Spectral gap of a quantum tree with twelve vertices and eleven wires

The wires are BC, DE, DF, EG, FL, HI, HJ of length 1; AB, BD, EK, FH of length 2. The Hamiltonian is −d²/dx², with ψ continuous and outgoing slopes that add up to zero at each vertex, so λ₁ = 0. Bound the gap λ₂. Which wire's length matters most?

Bounds are rounded outwards (lower ones down, upper ones up). Percentages and ratios come from the printed bounds.

Cutting any wire disconnects the graph, so rearrangement compares it only with an interval of the same length 15 (Nicaise): λ₂ ≥ π²/225 ≥ 0.0438.

From above, take ψ linear on each wire, with A = −11, B = −9, C = −9, D = −1, E = −2, F = 4, G = −2, H = 11, I = 12, J = 12, K = −2, L = 4.

wire | ℓ | ∫ψ′² | ∫ψ | ∫ψ²
AB | 2 | 2 | −20 | 602/3
BC | 1 | 0 | −9 | 81
BD | 2 | 32 | −10 | 182/3
DE | 1 | 1 | −3/2 | 7/3
DF | 1 | 25 | 3/2 | 13/3
EG | 1 | 0 | −2 | 4
EK | 2 | 0 | −4 | 8
FH | 2 | 49/2 | 15 | 362/3
FL | 1 | 0 | 4 | 16
HI | 1 | 1 | 23/2 | 397/3
HJ | 1 | 1 | 23/2 | 397/3
all | 15 | 173/2 | −3 | 2287/3

With its mean removed, λ₂ ≤ (173/2)/(2287/3 − (−3)²/15) = 2595/22852 ≤ 0.1136.

On all such functions, ∫ψ′² − 0.111∫ψ² has the diagonal (0.426, 1.815, 0.963, 2.352, 2.352, 2.352, 0.963, 2.352, 0.963, 0.963, 0.426, 0.963) and the off-diagonals −1.0185 for ℓ = 1 and −0.537 for ℓ = 2. Of its pivots 0.426, 1.14, 0.052, −2.38, 2.79, 2.72, 0.581, 2.24, 0.501, 0.074, 0.242, 0.057, one is negative, so these functions' gap exceeds 0.111. The rest of a general ψ vanishes at the vertices, adds its energy without a cross term, and costs at least π²/4. By Cauchy–Schwarz, 1/λ₂ ≤ 1/0.111 + 4/π², so λ₂ ≥ 0.1062. Dividing the wires into equal elements, the same two arguments give:

length | nodes | lower | upper | width/upper | time
1 | 16 | 0.1097 | 0.1110 | 1.2% | 2 ms
1/2 | 31 | 0.10987 | 0.11018 | 0.28% | 3 ms
1/4 | 61 | 0.109911 | 0.109989 | 0.071% | 5 ms
1/8 | 121 | 0.109922 | 0.109942 | 0.018% | 10 ms

On a wire of length ℓ, a solution of energy k² is fixed by its end values, which allows an exact count. The number of levels below k² is Σ⌊kℓ/π⌋ plus the number of negative Gaussian pivots of the vertex matrix with diagonal Σ cot kℓ and off-diagonals −1/sin kℓ.

Here every kℓ is below π, so only the pivots count.

k | pivots, A to L | count
0.33154 | 1.28, 3.40, 0.132, −9.93, 8.04, 7.93, 1.71, 6.75, 1.51, 0.212, 0.699, 0.00085 | 1
0.33156 | 1.28, 3.40, 0.132, −9.95, 8.04, 7.93, 1.71, 6.75, 1.51, 0.212, 0.699, −0.00084 | 2

The count alone gives 0.109918 ≤ λ₂ ≤ 0.109933, and its lower bound is 2.5 times the first one. The elements' best lower bound is sharper, so in all 0.109922 ≤ λ₂ ≤ 0.109933.

Shortening a wire cannot lower λ₂. Here each in turn loses a length of 1/2.

wire | trial ψ at its vertices | new λ₂ ≥ | new λ₂ ≤ | change of midpoint
BD | −9, −1 | 0.12071 | 0.12072 | +9.8%
FH | 4, 11 | 0.12291 | 0.12292 | +12%
DF | −1, 4 | 0.12590 | 0.12591 | +15%
AB | −11, −9 | 0.11780 | 0.11781 | +7.2%
DE | −1, −2 | 0.11015 | 0.11016 | +0.21%
HI | 11, 12 | 0.11997 | 0.11998 | +9.1%
HJ | 11, 12 | 0.11997 | 0.11998 | +9.1%
BC | −9, −9 | 0.11561 | 0.11562 | +5.2%
EG | −2, −2 | 0.11006 | 0.11007 | +0.13%
EK | −2, −2 | 0.11010 | 0.11011 | +0.16%
FL | 4, 4 | 0.11118 | 0.11119 | +1.1%

Among these, the largest rise is 15%, for DF.